Does a stack of six dielectric layers reflect at every angle up to 90°?

An infinite stack of period 1 has thicknesses d = 0.1, 0.05, 0.55, 0.1, 0.15 and 0.05 and permittivities ε = 8, 10, 2, 10, 8 and 4. Let ν be the period over the vacuum wavelength, and λ = (2πν)². Light that has angle θ in vacuum obeys −(p u′)′ = λ w u, with p = 1 and w = ε − sin²θ for TE waves, or p = 1/ε and w = 1 − sin²θ/ε for TM waves. The first gap runs from ν₁ to ν₂. Is any frequency in it for both polarizations and all θ ≤ 90°?

Bounds are rounded outwards (lower ones down, upper ones up). Percentages come from the printed numbers.

As θ grows w falls, so by min–max every edge rises, and only ν₂ at 0° and ν₁ at 90° matter. At 0° the two polarizations have the same bands, so start there with TE. The edges are the two lowest antiperiodic eigenvalues λⱼ = 1/xⱼ, and by Hadamard's theorem the period's transfer matrix has (2 + tr T)/4 = Π(1 − λxⱼ). A layer with r = d/p, m = wd and φ² = λrm multiplies (u, pu′) by [[cos φ, r sin φ/φ], [−λm sin φ/φ, cos φ]]. The running product T is a power series with exact rational coefficients, shown here cut short and rounded:

through layer | r | m | T₁₁ | T₁₂ | T₂₁ | T₂₂
1 | 0.1 | 0.8 | 1 − 0.04λ + 0.00026667λ² | 0.1 − 0.0013333λ | −0.8λ + 0.010667λ² | 1 − 0.04λ + 0.00026667λ²
2 | 0.05 | 0.5 | 1 − 0.0925λ + 0.0014927λ² | 0.15 − 0.0047917λ | −1.3λ + 0.04275λ² | 1 − 0.1025λ + 0.0016677λ²
3 | 0.55 | 1.1 | 1 − 1.11λ + 0.14033λ² | 0.7 − 0.162λ | −2.4λ + 0.64867λ² | 1 − 0.57λ + 0.069833λ²
4 | 0.1 | 1 | 1 − 1.4λ + 0.26512λ² | 0.8 − 0.25567λ | −3.4λ + 1.8953λ² | 1 − 1.32λ + 0.27242λ²
5 | 0.15 | 1.2 | 1 − 2λ + 0.69207λ² | 0.95 − 0.53017λ | −4.6λ + 3.9173λ² | 1 − 2.37λ + 0.72817λ²
6 | 0.05 | 0.2 | 1 − 2.235λ + 0.89832λ² | 1 − 0.6535λ | −4.8λ + 4.3407λ² | 1 − 2.565λ + 0.84637λ²

The full, unrounded product has
(2 + tr T)/4 ≈ 1 − 1.2 λ + 0.4361729 λ² − 0.06238181 λ³ + 0.004757192 λ⁴ − 0.0002252103 λ⁵ + …

The xⱼ are the Green's operator's eigenvalues, all positive, and Newton's identities give its traces sₙ = Σ xⱼⁿ:
s₁ = Σr Σm/4 = 1×4.8/4 = 1.2
s₂ ≈ 1.2 s₁ − 0.4361729 × 2 ≈ 0.5676542
s₃ ≈ 1.2 s₂ − 0.4361729 s₁ + 0.06238181 × 3 ≈ 0.3449230
s₄ ≈ 1.2 s₃ − 0.4361729 s₂ + 0.06238181 s₁ − 0.004757192 × 4 ≈ 0.2221416
s₅ ≈ 1.2 s₄ − 0.4361729 s₃ + 0.06238181 s₂ − 0.004757192 s₁ + 0.0002252103 × 5 ≈ 0.1469526

Since x₁ ≤ s₁, ν₁ ≥ 0.145 (Lyapunov, Krein). The ratio sₙ/sₙ₋₁ bounds x₁ from below, being a weighted mean of the xⱼ. Likewise the roots of (s₃ − xs₂)(s₅ − xs₄) = (s₄ − xs₃)² are Ritz values, and bound x₁ and x₂ from below. From these s₂ to s₅, x² − 0.953530x + 0.188060 ≈ 0, so x₁ ≥ 0.67486 and x₂ ≥ 0.278. Each leaves less of s₅ for the other: x₁⁵ + x₂⁵ ≤ s₅, with x₂ ≤ x₁, gives x₁ ≤ 0.67991 and x₂ ≤ 0.371. The exact traces confirm all four. Without rounding, in terms of ν = 1/(2π√x), and ending at other traces, against a true gap of about 0.08845 (uncertified, from the roots of 2 + tr T):

last trace | ν₁ | ν₂ | share of the gap proved
1 | ≥ 0.145 | ≥ 0.205 | none
2 | [0.183, 0.232] | ≥ 0.218 | none
3 | [0.190, 0.205] | ≥ 0.226 | 23.7%
4 | [0.1921, 0.1970] | [0.237, 0.462] | 45.2%
5 | [0.19301, 0.19374] | [0.261, 0.302] | 76.0%
6 | [0.193219, 0.193278] | [0.2770, 0.2845] | 94.7%
7 | [0.1932370, 0.1932413] | [0.2809, 0.2821] | 99.1%
8 | [0.1932383, 0.1932387] | [0.28156, 0.28175] | 99.9%
9 | [0.1932384, 0.1932386] | [0.281668, 0.281697] | 99.98%

For TM at 90°:

through layer | r | m | T₁₁ | T₁₂ | T₂₁ | T₂₂
1 | 0.8 | 0.0875 | 1 − 0.035λ + 0.00020417λ² | 0.8 − 0.0093333λ | −0.0875λ + 0.0010208λ² | 1 − 0.035λ + 0.00020417λ²
2 | 0.5 | 0.045 | 1 − 0.09λ + 0.0012935λ² | 1.3 − 0.037708λ | −0.1325λ + 0.0037490λ² | 1 − 0.08225λ + 0.0011740λ²
3 | 1.1 | 0.275 | 1 − 0.387λ + 0.030191λ² | 2.4 − 0.38027λ | −0.4075λ + 0.062404λ² | 1 − 0.591λ + 0.045821λ²
4 | 1 | 0.09 | 1 − 0.8395λ + 0.11646λ² | 3.4 − 1.0943λ | −0.4975λ + 0.11692λ² | 1 − 0.852λ + 0.11022λ²
5 | 1.2 | 0.13125 | 1 − 1.5153λ + 0.33958λ² | 4.6 − 2.4159λ | −0.62875λ + 0.26973λ² | 1 − 1.377λ + 0.33368λ²
6 | 0.2 | 0.0375 | 1 − 1.6448λ + 0.39937λ² | 4.8 − 2.7088λ | −0.66625λ + 0.32896λ² | 1 − 1.5533λ + 0.42966λ²

The full, unrounded product has
(2 + tr T)/4 ≈ 1 − 0.7995 λ + 0.207258 λ² − 0.0212568 λ³ + 0.00116434 λ⁴ − 3.96323×10⁻⁵ λ⁵ + …

s₁ = Σr Σm/4 = 4.8×0.66625/4 = 0.7995
s₂ ≈ 0.7995 s₁ − 0.207258 × 2 ≈ 0.224684
s₃ ≈ 0.7995 s₂ − 0.207258 s₁ + 0.0212568 × 3 ≈ 0.0777025
s₄ ≈ 0.7995 s₃ − 0.207258 s₂ + 0.0212568 s₁ − 0.00116434 × 4 ≈ 0.0278930
s₅ ≈ 0.7995 s₄ − 0.207258 s₃ + 0.0212568 s₂ − 0.00116434 s₁ + 3.96323×10⁻⁵ × 5 ≈ 0.0102393

From these s₂ to s₅, x² − 0.58079x + 0.076710 ≈ 0, so x₁ ≥ 0.37768 and x₂ ≥ 0.203. Then x₁ ≤ 0.39727 and x₂ ≤ 0.304. The exact traces confirm all four. Without rounding, in terms of ν = 1/(2π√x), and ending at other traces, against a true gap of about 0.05382:

last trace | ν₁ | ν₂ | share of the gap proved
1 | ≥ 0.177 | ≥ 0.251 | none
2 | [0.231, 0.301] | ≥ 0.274 | none
3 | [0.243, 0.271] | ≥ 0.276 | 9.29%
4 | [0.248, 0.265] | [0.280, 0.682] | 27.9%
5 | [0.2525, 0.2590] | [0.289, 0.354] | 55.7%
6 | [0.25475, 0.25568] | [0.303, 0.315] | 87.9%
7 | [0.255096, 0.255183] | [0.3080, 0.3096] | 98.1%
8 | [0.2551289, 0.2551367] | [0.30883, 0.30904] | 99.8%
9 | [0.2551318, 0.2551326] | [0.308938, 0.308964] | 99.97%

So ν₁ at 90° lies in [0.2551318, 0.2551326] for TM, and nine traces likewise put it in [0.20929, 0.20930] for TE, against [0.281668, 0.281697] for ν₂ at 0°. Hence 0.2551326 < ν < 0.281668 is in the gap throughout, which is 30% of the gap proved at 0°.